Casimir bounds for spins 2 on a polyhedron of 4 triangles, 3 quadrilaterals and 3 hexagons

All 13 sites have spin s = 2. H = Σ J Sᵢ·Sⱼ over 21 bonds:
J = 3 on 1–2, 1–3, 1–12, 3–4, 4–5, 4–11, 4–12, 5–6, 5–7, 6–11, 9–10, 10–11, 10–13, 11–12, 12–13
J = 2 on 2–3, 2–8, 6–7, 7–8, 8–9, 9–13
Bound E₀, the lowest of its 1.2×10⁹ energies, by splitting H into solvable pieces.

Bounds are rounded outwards (lower ones down, upper ones up). Gaps, the slack and its shares come from the printed numbers.

If H is a sum of pieces, E₀ is at least the sum of their lowest eigenvalues. S(A) sums the spins on the sites A, so S(A)² = Σ s(s+1) + 2Σ Sᵢ·Sⱼ. Two such spins of sizes a and b, coupled to c (written a ⊗ b → c), have S(A)·S(B) = [c(c+1) − a(a+1) − b(b+1)]/2. Images are under the 3 symmetries generated by (1 5 10)(2 7 9)(3 6 13)(4 11 12).

Minimizing each bond, E₀ ≥ −15×3×2×(2 + 1) − 6×2×2×(2 + 1) = −342. That would need S₄·S(3,5,11,12) = −4×6 = −24, below its minimum −18.

A star is a site with some of its neighbours. A linear program shares the couplings among stars:
  1.5 S₄·S(3,5,11,12) ≥ −1.5×2×(8 + 1) = −27; likewise S₁₁·S(4,6,10,12) and S₁₂·S(1,4,11,13)
  1.5 S₁·S(2,3,12) ≥ −1.5×2×(6 + 1) = −21; likewise S₅·S(4,6,7) and S₁₀·S(9,11,13)
  0.5 S₂·S(1,3,8) ≥ −0.5×2×(6 + 1) = −7; likewise S₇·S(5,6,8) and S₉·S(8,10,13)
  1.5 S₃·S(1,2,4) ≥ −1.5×2×(6 + 1) = −21; likewise S₆·S(5,7,11) and S₁₃·S(9,10,12)
  0.5 S₈·S(2,7,9) ≥ −0.5×2×(6 + 1) = −7
  S₂·S(1,8) ≥ −2×(4 + 1) = −10; likewise S₇·S(5,8) and S₉·S(8,10)
Pairs in several pieces get their full J: 1.5 + 1 + 0.5 = 3 on 1–2; 2×1.5 = 3 on 1–3, 1–12, 3–4, 4–11; 1.5 + 0.5 = 2 on 2–3; 1 + 2×0.5 = 2 on 2–8 (and pairs equivalent by symmetry). So E₀ ≥ −3×27 − 3×21 − 3×7 − 3×21 − 7 − 3×10 = −265. No weights do better: ⟨Sᵢ·Sⱼ⟩ = −16/3 on 1–2, 5–7, 9–10; −13/3 on 1–3, 1–12, 4–5, 5–6, 10–11, 10–13; −4 on 2–3, 4–11, 4–12, 6–7, 9–13, 11–12; −14/3 on 2–8, 7–8, 8–9; −17/3 on 3–4, 6–11, 12–13 obeys all such inequalities at this energy. But it makes S(1,2,3)² = 18 + 2×(−16/3 − 13/3 − 4) = −28/3, below its minimum 0.

Adding triangles:
  0.5 S₁·S(2,3,12) ≥ −0.5×2×(6 + 1) = −7; likewise S₅·S(4,6,7) and S₁₀·S(9,11,13)
  1.5 S₈·S(2,7,9) ≥ −1.5×2×(6 + 1) = −21
  S(1,2,3)² ≥ 0; likewise S(5,6,7)² and S(9,10,13)²
  0.5 S₂·S(1,8) ≥ −0.5×2×(4 + 1) = −5; likewise S₇·S(5,8) and S₉·S(8,10)
  0.5 S₃·S(1,4) ≥ −0.5×2×(4 + 1) = −5; likewise S₆·S(5,11) and S₁₃·S(10,12)
  2.5 S₄·S(3,5) ≥ −2.5×2×(4 + 1) = −25; likewise S₁₁·S(6,10) and S₁₂·S(1,13)
  1.5 S(4,11,12)² ≥ 0
Pairs in several pieces get their full J: 2 + 2×0.5 = 3 on 1–2, 1–3; 2.5 + 0.5 = 3 on 1–12, 3–4; 1.5 + 0.5 = 2 on 2–8 (and pairs equivalent by symmetry). Subtract the squares' s(s+1) terms, 13.5×6 = 81. So E₀ ≥ −3×7 − 21 − 3×5 − 3×5 − 3×25 − 81 = −228. Bicliques such as S(1,4)·S(3,12) gain nothing.

S(A)², S(B)² and S(A)·S(B) commute, so mixed pieces are solvable too, bonded or not:
  1.58 S₄·S(3,5,11,12) + 0.225 S(3,5,11,12)² is least at 2 ⊗ 7 → 5: 1.58×(−16) + 0.225×56 = −12.68 [3 images]
  −0.45 S(4,11)·S(1,12,13) + 0.145 S(4,11)² + 0.215 S(1,12,13)² is least at 4 ⊗ 4 → 8: −0.45×16 + 0.145×20 + 0.215×20 = 0 [3 images]
  2 S₈·S(2,7,9) ≥ −2×2×(6 + 1) = −28
  3 S₁·S(2,3) + S(2,3)² is least at 2 ⊗ 3 → 1: 3×(−8) + 12 = −12 [3 images]
  0.99 S₄·S(3,5) − 0.44 S(3,5)² is least at 2 ⊗ 4 → 2: 0.99×(−10) − 0.44×20 = −18.7 [3 images]
Pairs in several pieces get their full J: 0.45 − 0.45 = 0 on 1–4, 1–11, 3–11, 3–12; 1.58 + 0.99 + 0.43 = 3 on 1–12, 3–4; 0.45 + 0.43 − 0.88 = 0 on 1–13; 2×1.58 + 0.45 + 0.29 − 2×0.45 = 3 on 4–11 (and pairs equivalent by symmetry). Subtract the squares' s(s+1) terms, 8.865×6 = 53.19. So E₀ ≥ −3×12.68 − 28 − 3×12 − 3×18.7 − 53.19 = −211.33.

Any state's mean energy bounds E₀ from above. A collinear state with 3, 5, 6, 8, 10, 12 down frustrates 1–2, 4–11, 5–6, 9–13 and gives −12×12 − 5×8 + 8 + 3×12 = −140. In a coupled state Sᵢ acts as gᵢS(A) (projection theorem), with g = 1 at first. Joining A to B adds the energy K times the product S(A)·S(B), where K = Σ J gᵢgⱼ over the bonds between them:
  Align S(3,5,12) to 6: g = 1/3.
  Align S(6,10) to 4: g = 1/2.
  Align S(7,13) to 4: g = 1/2.
  Align S(9,11) to 4: g = 1/2.
  S(3,5,12) with S₄, 6 ⊗ 2 → 4: product (20 − 42 − 6)/2 = −14, K = 3×3×(1/3) = 3, energy −42; g scales by (42 − 14)/20 = 7/5 and −2/5.
  S₁ with S(3,4,5,12), 2 ⊗ 4 → 2: product (6 − 6 − 20)/2 = −10, K = 2×3×(7/15) = 2.8, energy −28; g scales by (6 − 10)/6 = −2/3 and 5/3.
  S(1,3,4,5,12) with S(7,13), 2 ⊗ 4 → 2: product (6 − 6 − 20)/2 = −10, K = 2×3×(1/2)×(7/9) = 7/3, energy −70/3; g scales by (6 − 10)/6 = −2/3 and 5/3.
  S(1,3,4,5,7,12,13) with S(9,11), 2 ⊗ 4 → 6: product (42 − 6 − 20)/2 = 8, K = 3×(4/9)×(1/2) + 3×(−14/27)×(1/2) + 2×(1/2)×(5/6) = 13/18, energy 52/9; g scales by (6 + 8)/42 = 1/3 and 2/3.
  S(1,3,4,5,7,9,11,12,13) with S(6,10), 6 ⊗ 4 → 2: product (6 − 42 − 20)/2 = −28, K = 3×(−14/81)×(1/2) + 2×(5/18)×(1/2) + 3×3×(1/3)×(1/2) + 3×(5/18)×(1/2) = 209/108, energy −1463/27; g scales by (42 − 28)/6 = 7/3 and −4/3.
  S(1,3…7,9…13) with S₂, 2 ⊗ 2 → 4: product (20 − 6 − 6)/2 = 4, K = 3×(28/81) + 2×(−98/243) = 56/243, energy 224/243; g scales by 1/2 and 1/2.
  S(1…7,9…13) with S₈, 4 ⊗ 2 → 2: product (6 − 20 − 6)/2 = −10, K = 2×(1/2) + 2×(35/108) + 2×(7/18) = 131/54, energy −655/27.
So E₀ ≤ −42 − 28 − 70/3 + 52/9 − 1463/27 + 224/243 − 655/27 < −165.07, with S = 2.

method | certified E₀ | relative gap to −186.18
21 bonds | ≥ −342.00 | 84%
+ 73 stars | ≥ −265.00 | 42%
+ 4 triangles | ≥ −228.00 | 22%
+ 3 bicliques | ≥ −228.00 | 22%
13 pieces as above | ≥ −211.33 | 14%
best mixed pieces found on pairs, ≤ 6 connected sites, stars or bicliques (0.9 s) | ≥ −208.41 | 12%
SDP, ⟨O†O⟩ ≥ 0 for O linear in the spins (26 moments, <0.1 s) | ≥ −235.45 | 26%
SDP, O quadratic (1053 moments, 3 s) | ≥ −191.48 | 2.8%
collinear | ≤ −140.00 | 25%
coupled | ≤ −165.07 | 11%
matrix-product state (80 multiplets kept, S = 1, 7 s) | ≤ −186.18 | 0

Uncertified ⟨Sᵢ·Sⱼ⟩, averaged over images, in the matrix-product state (coupled state in brackets): −3.23 (−2.39) on 1–2, −3.45 (−2.05) on 1–3, −4.19 (−4.67) on 1–12, −0.28 (−0.72) on 2–3, −4.23 (−4.04) on 2–8, −4.69 (−4.41) on 3–4, −2.11 (−1.65) on 4–11. The last split's slack, −186.18 + 211.33 = 25.15, divides among its pieces by how far their means in that state (from unrounded correlations) exceed their minima:
piece | mean | minimum | share with images
3 S₁·S(2,3) + S(2,3)² | −8.62 | −12 | 40%
0.99 S₄·S(3,5) − 0.44 S(3,5)² | −16.83 | −18.7 | 22%
−0.45 S(4,11)·S(1,12,13) + 0.145 S(4,11)² + 0.215 S(1,12,13)² | 1.53 | 0 | 18%
2 S₈·S(2,7,9) | −25.4 | −28 | 10%
1.58 S₄·S(3,5,11,12) + 0.225 S(3,5,11,12)² | −11.96 | −12.68 | 9%
Rounding makes the shares total 99%.